Boundary terms in a cluster bound for the t–J model on a two-dimensional net with triangles, pentagons and four sites per cell at n = 3/4

Spin-½ electrons move on an infinite two-dimensional lattice with sites A, B, C and D in each cell, and the operators c are projected so that no site is doubly occupied. Each cell's bonds, with the far end's cell offset in brackets, are of five types:
  α: A–B, D–A(1,1)
  β: B–C, C–D
  γ: B–D
  δ: A–A(0,1)
  ζ: B–D(0,1)
Coordination numbers are 4 for A, B and D, and 2 for C.

  H = Σ_bonds [−t T_ij + J(S_i·S_j − (1/4) n_i n_j)],

with T_ij = Σ_σ (c†_iσ c_jσ + h.c.), n_i = n_i↑ + n_i↓ and S_i the spin at i. Here t = 1 and J = 0.5. There are n = 3/4 electrons per site, or 3 per cell, and e is the ground-state energy per site.

Take the cluster A00 B00 C00 D00 A01 D01, with sites numbered 1 to 6 in that order. Sites are named by position, so B10 is site B of cell (1,0). Which equalities between the means of equivalent operators raise its lower bound on e most, starting from equal weights?

Bounds are rounded outwards (lower ones down, upper ones up). Gaps and percentages come from the printed numbers.

Averaging a ground state over the lattice's symmetries keeps its energy and gives equivalent terms equal means. The equivalent sites are B ~ D. So if a cluster operator h has the same total coefficient, for each type of term, as one cell of H − μ Σ n_i, then 4e − 3μ = ⟨h⟩, which is at least the lowest level λ of h over all sectors of particle number and Sᶻ. Each bound has its own best μ, and a cluster's means refer to a mixture of the lowest states of h with the right density. The cluster has the bonds α 12, β 23 34, γ 24, δ 15, ζ 26. Equal weights give
  h = −2 T_12 − (T_15 + T_23 + T_24 + T_26 + T_34) + S_1·S_2 − 0.25 n_1 n_2 + 0.5(S_1·S_5 + S_2·S_3 + S_2·S_4 + S_2·S_6 + S_3·S_4) − 0.125(n_1 n_5 + n_2 n_3 + n_2 n_4 + n_2 n_6 + n_3 n_4) − μ[0.5(n_1 + n_5) + (2/3)(n_2 + n_4 + n_6) + n_3],
and e ≥ −1.0989 at μ ≈ 0.84. The largest sector has 90 states. Some of the means that should agree are (uncertified)
  T_23 0.452, T_34 0.468;
  S_2·S_3 −0.133, S_3·S_4 −0.387;
  n_2 n_3 0.429, n_3 n_4 0.516;
  n_1 0.631, n_5 0.795;
  n_2 0.613, n_4 0.728, n_6 0.926.

Upper bounds come from trial states. Uncorrelated sites, filled at random, have energy −63/512. A Fermi sea with one fixed spin direction on each site (a net spin of 0.12 per site) gives e ≤ −0.6410. Separate strips holding 13/14 of the bonds, in matrix-product states of bond dimension 120, give e ≤ −0.8657. A gap is the distance from a lower bound to −0.8657, relative to the energy −63/512 + 0.8657 ≈ 0.7427 gained over the uncorrelated sites.

If operators F and G are equivalent in the lattice, a multiple of F − G may be added to h, and the best one forces ⟨F⟩ = ⟨G⟩. We write S_ij = ½ c†_i σ c_j + h.c. (σ being the Pauli matrices). For the five types of operator whose means disagree most, among simple ones on up to three orbitals, imposing just the most violated relation gives
  n_6 − n_2, with mean 0.313: e ≥ −1.0752;
  n_5 n_6 − n_1 n_4, with mean 0.279: e ≥ −1.0922;
  S_2·S_3 − S_3·S_4, with mean 0.254: e ≥ −1.0761;
  T_14 − T_56, with mean 0.219: e ≥ −1.0989;
  S_5·S_6 − S_1·S_4, with mean 0.167: e ≥ −1.0989.
Each step below makes such trials and keeps the best, reoptimizing all coefficients. An arrow is a translation, and ~ another symmetry.
step | F | G | their sites | ⟨F⟩, ⟨G⟩ before | both after | lower bound | its rise as a share of the starting gap
1 | n_6 | n_2 | D01 ~ B00 | 0.926, 0.613 | 0.666 | −1.0752 | 10%
2 | S_2·S_3 | S_3·S_4 | B00 C00 ~ C00 D00 | −0.103, −0.507 | −0.309 | −1.0359 | 17%
3 | n_5 | n_1 | A01 → A00 | 0.825, 0.668 | 0.718 | −1.0293 | 2.8%
4 | T_56 | T_14 | A01 D01 → A00 D00 | 0.206, −0.160 | −0.086 | −1.0272 | 0.9%
5 | T_34 | T_23 | C00 D00 ~ B00 C00 | 0.457, 0.392 | 0.405 | −1.0261 | 0.5%
6 | n_4 T_23 | n_2 T_34 | D00 B00 C00 ~ B00 C00 D00 | 0.384, 0.370 | 0.375 | −1.0247 | 0.6%
7 | S_4·S_23 | S_2·S_34 | D00 B00 C00 ~ B00 C00 D00 | −0.240, −0.254 | −0.247 | −1.0240 | 0.3%
8 | n_4 | n_6 | D00 → D01 | 0.739, 0.730 | 0.732 | −1.0234 | 0.3%
9 | S_5·S_6 | S_1·S_4 | A01 D01 → A00 D00 | 0.025, −0.001 | 0.002 | −1.0233 | 0.04%

At step 3 the largest mismatch, 0.319 between T_56 and T_14, would have gained 0.0019, against 0.0066 for the one kept. Steps 4, 6, 7 and 9 bring in operators that h did not contain. Rounded to three decimals, the final certificate, at μ = 1.198, adds to h
  1.225(n_6 − n_2) + 0.664(S_2·S_3 − S_3·S_4) + 0.306(n_5 − n_1) + 0.054(T_56 − T_14) + 0.526(T_34 − T_23) + 0.159(n_4 T_23 − n_2 T_34) + 0.623(S_4·S_23 − S_2·S_34) + 0.475(n_4 − n_6) + 0.035(S_5·S_6 − S_1·S_4).
With 0, 1, 2, … electrons the lowest levels are about 0.00, −4.51, −6.69, −7.59, −7.687, −7.687, −7.23. The proved minimum gives e ≥ [−7.6870 + 1.198 × 3]/4 ≥ −1.0233.

Optimizing the weights of H's terms imposes 6 relations and gives −1.0271. Whole families add to that:
family | more relations | lower bound | share of that gap closed
+ T_ij | 1 | −1.0246 | 1.5%
+ S_k·S_ij | 1 | −1.0255 | 1.0%
+ n_k S_i·S_j | 1 | −1.0255 | 1.0%
+ S_i·S_j | 1 | −1.0267 | 0.2%
+ n_i n_j | 1 | −1.0267 | 0.2%
+ the families on up to two orbitals together | 3 | −1.0244 | 1.7%
+ the families on up to three orbitals together | 6 | −1.0232 | 2.4%
The single families' largest mismatches at the optimized weights are T_56 0.193 against T_14 −0.137; S_4·S_23 −0.252 against S_2·S_34 −0.267; n_4 S_2·S_3 −0.149 against n_2 S_3·S_4 −0.162; S_1·S_4 −0.036 against S_5·S_6 −0.089; n_5 n_6 0.514 against n_1 n_4 0.497.
The family n_k T_ij, with one relation, gains next to nothing alone and has no row. The last row took 0.1 s from a warm start, and the nine chosen relations reach 99.9% of its gain over their starting point.

The gap 0.1575 of the best bound splits among the terms of H by the difference of their uncertified means:
term | coefficient per site | mean in the bound | in the best trial state | part of the gap
T_ij on α bonds | −0.5 | 0.438 | 0.209 | 0.115
S_i·S_j on α bonds | 0.25 | −0.137 | −0.051 | 0.022
n_i n_j on α bonds | −0.0625 | 0.484 | 0.603 | −0.007
T_ij on β bonds | −0.5 | 0.414 | 0.551 | −0.069
S_i·S_j on β bonds | 0.25 | −0.305 | −0.260 | 0.011
n_i n_j on β bonds | −0.0625 | 0.558 | 0.427 | 0.008
T_ij on γ bonds | −0.25 | 0.418 | 0.560 | −0.036
S_i·S_j on γ bonds | 0.125 | −0.042 | −0.177 | −0.017
n_i n_j on γ bonds | −1/32 | 0.487 | 0.396 | 0.003
T_ij on δ bonds | −0.25 | 0.505 | 0.098 | 0.102
S_i·S_j on δ bonds | 0.125 | −0.275 | −0.317 | −0.005
n_i n_j on δ bonds | −1/32 | 0.460 | 0.803 | −0.011
T_ij on ζ bonds | −0.25 | 0.396 | 0.251 | 0.036
S_i·S_j on ζ bonds | 0.125 | −0.062 | −0.024 | 0.005
n_i n_j on ζ bonds | −1/32 | 0.492 | 0.459 | 0.001

Result: −1.0232 ≤ e ≤ −0.8657, a gap of 21%. The lower bound comes from adding the families on up to three orbitals together, by a separate certificate that is not shown. The best mean-field energy found, −0.6410, is too high by 0.2247 to 0.3822.